Glauber dynamics of the Ising antiferromagnet on the honeycomb bilayer

Every site of the honeycomb bilayer (each site has 3 in-plane bonds and 1 interlayer bond) has a spin + or −. A configuration's weight has a factor 1/2 per in-plane bond with equal spins and 2/3 per interlayer bond with equal spins. At rate 1 each site is redrawn given the rest. Bound the generator's least nonzero decay rate Δ, for all large periodic systems whose sides are multiples of 6 cells.

All bounds and ranges are rounded outwards (lower limits down, upper ones up). The percentage width comes from the printed bounds.

Dobrushin's bound. A one-site difference between two coupled copies heals at rate 1. It spreads to a neighbour no faster than its influence, the total variation by which it changes that neighbour's law. So Δ ≥ 1 − Σ influence. Throughout, outside neighbours are treated as independent, even if shared or adjacent, which only adds cases. A site's law, as one neighbour (the partner) changes, with one row for each value of its odds:
other neighbours | odds +:− without the partner | P(+) if the partner is +, − | influence
in-plane bond:
in-plane ++, interlayer + | 1:6 | 1/13, 1/4 | 9/52
in-plane ++, interlayer − | 3:8 | 3/19, 3/7 | 36/133
in-plane +−, interlayer + | 2:3 | 1/4, 4/7 | 9/28
in-plane +−, interlayer − | 3:2 | 3/7, 3/4 | 9/28
in-plane −−, interlayer + | 8:3 | 4/7, 16/19 | 36/133
in-plane −−, interlayer − | 6:1 | 3/4, 12/13 | 9/52
interlayer bond:
in-plane +++ | 1:8 | 1/13, 3/19 | 20/247
in-plane ++− | 1:2 | 1/4, 3/7 | 5/28
in-plane +−− | 2:1 | 4/7, 3/4 | 5/28
in-plane −−− | 8:1 | 16/19, 12/13 | 20/247
Here 1 − (3·9/28 + 1·5/28) is −1/7, so it fails.

Pairs. Minus the generator is a sum H of projectors hₓ = 1 − (conditional average over site x), which commute unless adjacent, so H² ≥ H + Σ{h,h′} over bonds. Also {h,h′} ≥ −c(h + h′), with c the two sites' maximal correlation given the rest. The largest distinct values:
bond | their odds without each other | joint weights | c²
in-plane | 2:3, 2:3 | [[4,12], [12,9]] | 108²/(16·21·16·21) = 81/784
interlayer | 1:2, 1:2 | [[1,3], [3,4]] | 5²/(4·7·4·7) = 25/784
So the largest c on each bond equals the largest influence, and this gains nothing on Dobrushin.

Clusters. A semidefinite program shares the products in H² among the bonds and the connected sets of k sites, so that each set's Σb{h,h′} + Σah is ≥ 0 for every boundary. Then Δ ≥ 1 − Σa, summed over the sets that contain a site.
k | shapes | boundary cases | Δ ≥ (each a constant) | Δ ≥ (each a depends on the neighbours) | unknowns in the latter | seconds
2 | 2 | 31 | fails (≈ −0.14) | fails (≈ −0.042) | 20 | 0.02
3 | 2 | 187 | fails (≈ −0.11) | fails (≈ −0.0080) | 81 | 0.2
4 | 6 | 1097 | fails (≈ −0.058) | 0.00964 | 207 | 6
Without the positive products of non-neighbours, k = 4 gives none.

Upper bound. Δ ≤ ⟨H²⟩/⟨H⟩ for any test function. Take Σεₓuₓ, with u = 1, −1 on +, − and ε alternating in sign. With dₓ = hₓuₓ, the ratio is 1 + 2Σ_bonds Re(ε*ε′)⟨dd′⟩/Σ_sites |ε|²⟨d²⟩. Each average lies between its extremes over all boundary conditions of a surrounding patch:
patch | ⟨d²⟩ | ⟨dd′⟩ in-plane | ⟨dd′⟩ interlayer | Δ ≤
8 sites (0.01 s) | 0.466 to 0.775 | 0.099 to 0.227 | 0.053 to 0.123 | 0.549
10 sites (0.02 s) | 0.486 to 0.764 | 0.105 to 0.22 | 0.055 to 0.122 | 0.516
14 sites (0.03 s) | 0.523 to 0.739 | 0.114 to 0.212 | 0.061 to 0.12 | 0.455
20 sites (0.5 s) | 0.549 to 0.724 | 0.129 to 0.2 | 0.07 to 0.112 | 0.369
Per cell, the last is 1 + (−12·0.129 − 4·0.07)/(4·0.724). So 0.00964 ≤ Δ ≤ 0.369, a width of 97% of the upper bound.